A lower bound from overlapping impurity models for an acyclic C₁₀H₁₂ hydrocarbon in the Hubbard model

The molecule is C₁₀H₁₂, with the SMILES C=CC=CC(=C)C=CC=C. Its 10 carbons, numbered in that order, have one π orbital each, and the nine bonds are 1–2–3–4–5–6, 7–8–9–10 and 5–7. The Hamiltonian is H = −t Σ hᵢⱼ + U Σ nᵢ↑nᵢ↓, where hᵢⱼ = Σσ (c†ᵢσ cⱼσ + h.c.) hops along a bond. Here t = 1 and U = 4, so energies are in units of t.

We bound E₀, the lowest energy of this finite lattice model with 10 π electrons, by writing H as small impurity models plus free electrons.

Bounds are rounded outwards (lower ones down, upper ones up). Gaps and their percentages come from the printed numbers.

The Hückel levels are ±2.029, ±1.618, ±1.321, ±0.618 and ±0.373, so 10 free electrons close a shell below a gap of 0.746. The best determinant found, which breaks spin symmetry with |n↑ − n↓| up to 0.89, gives −4.219 and a Lanczos vector of spin 0 over 63,504 determinants gives E₀ ≤ −5.346. The difference, 1.127, serves as the correlation energy.

Let P be the spin-summed density matrix of free electrons at a temperature τ. For τ = 1, the best of seven tried for single atoms, the chemical potential is 0.00 and the occupations, each rounded from its full value, are 1.77, 1.67, 1.58, 1.30, 1.18, 0.82, 0.70, 0.42, 0.33 and 0.23. In P, atom i is tied to just one other orbital, its bath fᵢ ∝ Σ Pᵢⱼcⱼ over j ≠ i. Since 4n↑n↓ = 2(n − 1)² + 2(n − 1), we take from H, for each atom, the two-orbital piece 2(nᵢ − 1)² − vΣσ(c†ᵢσfᵢσ + h.c.), with fᵢ normalized. What remains has no interaction, and the lowest energies of all the parts add up to a lower bound, although the fᵢ overlap. A piece's lowest energy is 1 − √(1 + 4v²). Below, fᵢ is row i of 100P, rounded and without its smallest entries, for the first of the equivalent atoms; v is tuned; and the slack is the piece's mean in the symmetry-averaged trial state less its bound.

atoms | fᵢ ∝ | v | energy ≥ | slack
1, 10 | 43c₂ − 3c₄ | 0.43 | −0.3190 | 0.043
2, 9 | 43c₁ + 40c₃ − 2c₅ | 0.69 | −0.7043 | 0.104
3, 8 | 41c₄ + 40c₂ − 3c₆ − 3c₇ | 0.62 | −0.5930 | 0.124
4, 7 | 41c₃ + 38c₅ − 3c₁ − 3c₈ | 0.55 | −0.4867 | 0.118
5 | 41c₆ + 38c₄ + 38c₇ − 2c₂ − 2c₉ | 0.82 | −0.9209 | 0.164
6 | 41c₅ − 3c₃ − 3c₈ | 0.39 | −0.2683 | 0.070

The 10 pieces add up to at least −5.3952. H's one-body matrix less theirs has eigenvalues e = ±0.377, ±0.162, ±0.059, ±0.002 and ±0.001, and the remainder is Σ e(n − 1) over those orbitals. With 10 electrons Σ e(n − 1) is at least −1.202, so E₀ ≥ −1.202 − 5.3952 = −6.5972. The 10 pieces' slacks add up to 1.012, which is 81% of the 1.2512 between this and the upper bound. The pieces take so much hopping that the gap at the Fermi level shrinks from 0.746 to almost nothing in the remainder.

With P unrounded, τ sets how far the baths reach. A piece can also be a bond with its baths (orthogonalized to it and each other), any one-body terms and tuned shares of U. Each bound is found and verified in about 0.08 s for atoms and 0.3 s for bonds, and gaps are shares of the correlation energy.

τ | neighbours' share of Σ Pᵢⱼ², i ≠ j | E₀ ≥ from 10 atoms | gap | E₀ ≥ from 9 bonds | gap
0.1 | 86% | −7.598 | 200% | −5.995 | 58%
0.2 | 90% | −7.340 | 177% | −5.998 | 58%
0.3 | 94% | −7.090 | 155% | −5.951 | 54%
0.5 | 97% | −6.780 | 127% | −5.788 | 39%
0.7 | 99% | −6.653 | 116% | −5.661 | 28%
1 | 99.6% | −6.601 | 111% | −5.589 | 22%
2 | >99.9% | −6.609 | 112% | −5.654 | 27%

At τ = 1, the 9 connected triples with their baths (up to six orbitals, 11 s) give E₀ ≥ −5.437, a gap of 8.1%. Without baths, the bounds and gaps are −11.919 (583%) for atoms, −8.993 (324%) for bonds, −6.308 (85%) for triples and −5.696 (31%) for connected sets of four. At best, −5.437 ≤ E₀ ≤ −5.346. At other U, the best of those temperatures give:

U | best determinant | E₀ ≤ | τ | E₀ ≥ from atoms | gap | τ | E₀ ≥ from bonds | gap
0.5 | −10.6680 | −10.7255 | 0.1 | −10.8374 | 195% | 0.1 | −10.7432 | 31%
1 | −9.418 | −9.647 | 0.2 | −9.984 | 147% | 0.1 | −9.712 | 28%
2 | −7.044 | −7.826 | 0.5 | −8.641 | 104% | 0.7 | −7.992 | 21%
8 | −2.214 | −3.060 | 2 | −4.143 | 128% | 2 | −3.247 | 22%